Exactly solvable pieces for the spin-5/2 Heisenberg model on the Shastry–Sutherland lattice with the diagonals of its squares, J = (1, 1, 1)

Spins 5/2 sit on the infinite Shastry–Sutherland lattice with the diagonals of its squares. Its 2D cell has four sites (A1 to A4), and A3(0,−1) is A3 shifted by (0,−1) cells. Each cell's 14 bonds form three symmetry classes:
class 1, J₁ = 1: A1–A3, A1–A3(0,−1), A1–A4, A1–A4(−1,0), A2–A3, A2–A3(1,0), A2–A4, A2–A4(0,1) (making a connected net)
class 2, J₂ = 1: A1–A2(−1,0), A3–A4(0,1) (making dimers)
class 3, J₃ = 1: A1–A2, A1–A2(−1,−1), A3–A4, A3–A4(−1,1) (diagonals, making chains)
H = Σ J Sᵢ·Sⱼ counts each bond once, with ħ = 1. Bound the ground-state energy per site, e.

Decimal bounds are rounded outwards (lower ones down, upper ones up). Gaps and percentages come from the printed numbers.

Let cₖ be the mean of ⟨S·S⟩ over class k. The classes have 2, 1/2 and 1 bonds per site, so e = 2c₁ + (1/2)c₂ + c₃. An operator inequality on a small piece, averaged over its symmetry copies, constrains c₁, c₂ and c₃ in any state. Minimizing e under such constraints gives a lower bound. A piece's sites are numbered as listed, and a sum of spins shares its letter with its quantum number.

Single bonds allow −35/4 ≤ c₁, c₂, c₃ ≤ 25/4, so e ≥ −245/8, with the optimum c = (−35/4, −35/4, −35/4).

Stars.
(a) On the seven-arm star {A1, A2, A3, A4, A2(−1,0), A3(0,−1), A4(−1,0), A2(−1,−1)}, K = S₂+…+S₈ and T = S₁+K give S₁·K = (1/2)T(T+1) − (1/2)K(K+1) − 35/8, with minimum −185/4 at (K, T) = (35/2, 15) (next −175/4 at (33/2, 14), then −165/4 at (31/2, 13)). Its bonds 1–3, 1–4, 1–6, 1–7 (class 1), 1–5 (class 2) and 1–2, 1–8 (class 3) give 4c₁ + c₂ + 2c₃ ≥ −185/4, which the last optimum's −245/4 violates.
By (a), e = (1/2)(4c₁ + c₂ + 2c₃) ≥ −185/8, now at c = (−55/8, −25/4, −25/4).

Simplices.
(b) On the tetrahedron {A1, A2, A3, A4}, T = S₁+S₂+S₃+S₄ gives S₁·S₂ + S₁·S₃ + S₁·S₄ + S₂·S₃ + S₂·S₄ + S₃·S₄ = (1/2)T(T+1) − 35/2, with minimum −35/2 at T = 0 (next −33/2 at 1, then −29/2 at 2). Its bonds 1–3, 1–4, 2–3, 2–4 (class 1) and 1–2, 3–4 (class 3) give 4c₁ + 2c₃ ≥ −35/2, which the last optimum's −40 violates.
By c₂ ≥ −35/4 and (b), e = (1/2)c₂ + (1/2)(4c₁ + 2c₃) ≥ −35/8 − 35/4 = −105/8, now at c = (−2, −35/4, −19/4).

Complete multipartite pieces.
(c) On the square {A1, A2, A3, A4} (opposite corners first), K = S₁+S₂, L = S₃+S₄ and T = K+L give K·L = (1/2)T(T+1) − (1/2)L(L+1) − (1/2)K(K+1), with minimum −30 at (K, L, T) = (5, 5, 0) (next −29 at (5, 5, 1)). Its four bonds of class 1 give 4c₁ ≥ −30, which the last optimum's −8 satisfies.
They gain nothing, as c = (−2, −35/4, −19/4) still satisfies all 4 inequalities kept for these pieces. The others aren't listed here.

Pieces with weighted inner bonds.
(d) On the braced square {A3, A4(−1,0), A1, A2(−1,0)}, K = S₁+S₂, L = S₃+S₄ and T = K+L give K·L + 6S₃·S₄ = (1/2)T(T+1) + (5/2)L(L+1) − (1/2)K(K+1) − 105/2, with minimum −105/2 at (K, L, T) = (0, 0, 0), (1, 0, 1), (2, 0, 2), (3, 0, 3) and others (next −103/2 at (4, 1, 3)). Its bonds 1–3, 1–4, 2–3, 2–4 (class 1) and 3–4 (class 2), counted with their weights, give 4c₁ + 6c₂ ≥ −105/2, which the last optimum's −121/2 violates.
(e) On the 5-site piece {A1, A2(−1,−1), A2, A3, A4}, K = S₃+S₄+S₅, L = S₂+K and T = S₁+L give S₁·L + S₃·S₄ + S₃·S₅ + S₄·S₅ = (1/2)T(T+1) − (1/2)L(L+1) + (1/2)K(K+1) − 35/2, with minimum −95/4 at (K, L, T) = (3/2, 4, 3/2) and (5/2, 5, 5/2) (next −91/4 at (1/2, 3, 1/2) and (7/2, 6, 7/2)). Its bonds 1–4, 1–5, 3–4, 3–5 (class 1) and 1–2, 1–3, 4–5 (class 3) give 4c₁ + 3c₃ ≥ −95/4, which the last optimum's −89/4 satisfies.
By (b), (d) and (e), e = (1/4)(4c₁ + 2c₃) + (1/12)(4c₁ + 6c₂) + (1/6)(4c₁ + 3c₃) ≥ −35/8 − 35/8 − 95/24 = −305/24, now at c = (−5/4, −95/12, −25/4).

Trial states give upper bounds.
Put A2 and A4 down and A1 and A3 up in every cell. Then 4 of 8, 2 of 2 and 4 of 4 bonds are antiparallel, so c = (0, −25/4, −25/4) and e ≤ −75/8 = −9.375.
On each antiparallel bond, with i up and j down, now apply exp(−2iθ SˣᵢSʸⱼ), and write s = sin θ, u = cos θ. These gates commute, and a partner of spin S shortens a site's mean spin by u^(2S). Summing 2S over a site's partners gives m = 25. With g = uᵐ⁻¹, a gated bond's ⟨S·S⟩ is multiplied by gᵢgⱼ + s(gᵢ + gⱼ), and any other's by u^(2S) for each partner that its ends don't share:
  c₁ = (25/8)u²⁰ − (25/8)u⁴⁸ − (25/4)su²⁴
  c₂ = −(25/4)u⁴⁸ − (25/2)su²⁴
  c₃ = −(25/4)u⁴⁸ − (25/2)su²⁴
At s = 0.05, c ≈ (−0.1983, −6.4921, −6.4921) and e ≤ −10.1347.

Each row keeps the pieces above it, except in the last column. Gaps run from the exact fractions above to the −10.1347 of the gated state, relative to its magnitude.
pieces added | inequalities kept for these pieces (the strongest for each left side) | e ≥ | gap | e ≥ from these and single bonds
single bonds | 6 | −30.6250 | 202% | −30.6250
stars | 16 | −23.1250 | 128% | −23.1250
simplices | 2 | −13.1250 | 30% | −13.1250
complete multipartite pieces | 4 | −13.1250 | 30% | −25.0000
pieces with weighted inner bonds | 834 | −12.7084 | 25% | −12.7084
The last column also rests on:
  3c₁ + c₂ + 2c₃ ≥ −85/2, from equal weights on the complete bipartite graph of 2 + 3 sites {A1, A3, A2, A4, A2(−1,0)}
  24c₁ + 12c₃ ≥ −105, from weights 7 (2–3, 2–4, 3–4) and 5 (1–2, 1–3, 1–4) on the tetrahedron {A1, A2, A3, A4}
  for complete multipartite pieces, e = (1/8)(4c₁) + (1/2)(3c₁ + c₂ + 2c₃) ≥ −15/4 − 85/4 = −25
  for pieces with weighted inner bonds, e = (1/12)(4c₁ + 6c₂) + (1/24)(24c₁ + 12c₃) + (1/6)(4c₁ + 3c₃) ≥ −35/8 − 35/8 − 95/24 = −305/24
Of the inequalities kept in all rows together, 849 aren't printed above, as no bound in the table needs them.

So −12.7084 ≤ e ≤ −10.1347. The gated state leaves slack 3.7226 in (b), 12.7542 in (d) and 3.4805 in (e). Multiplied by 1/4, 1/12 and 1/6, that is 36%, 41% and 23% of the gap of 2.5737. With e ≤ −10.1347, single bonds and the lettered inequalities force −7.500 ≤ c₁ ≤ 1.496; c₂ ≤ −2.769.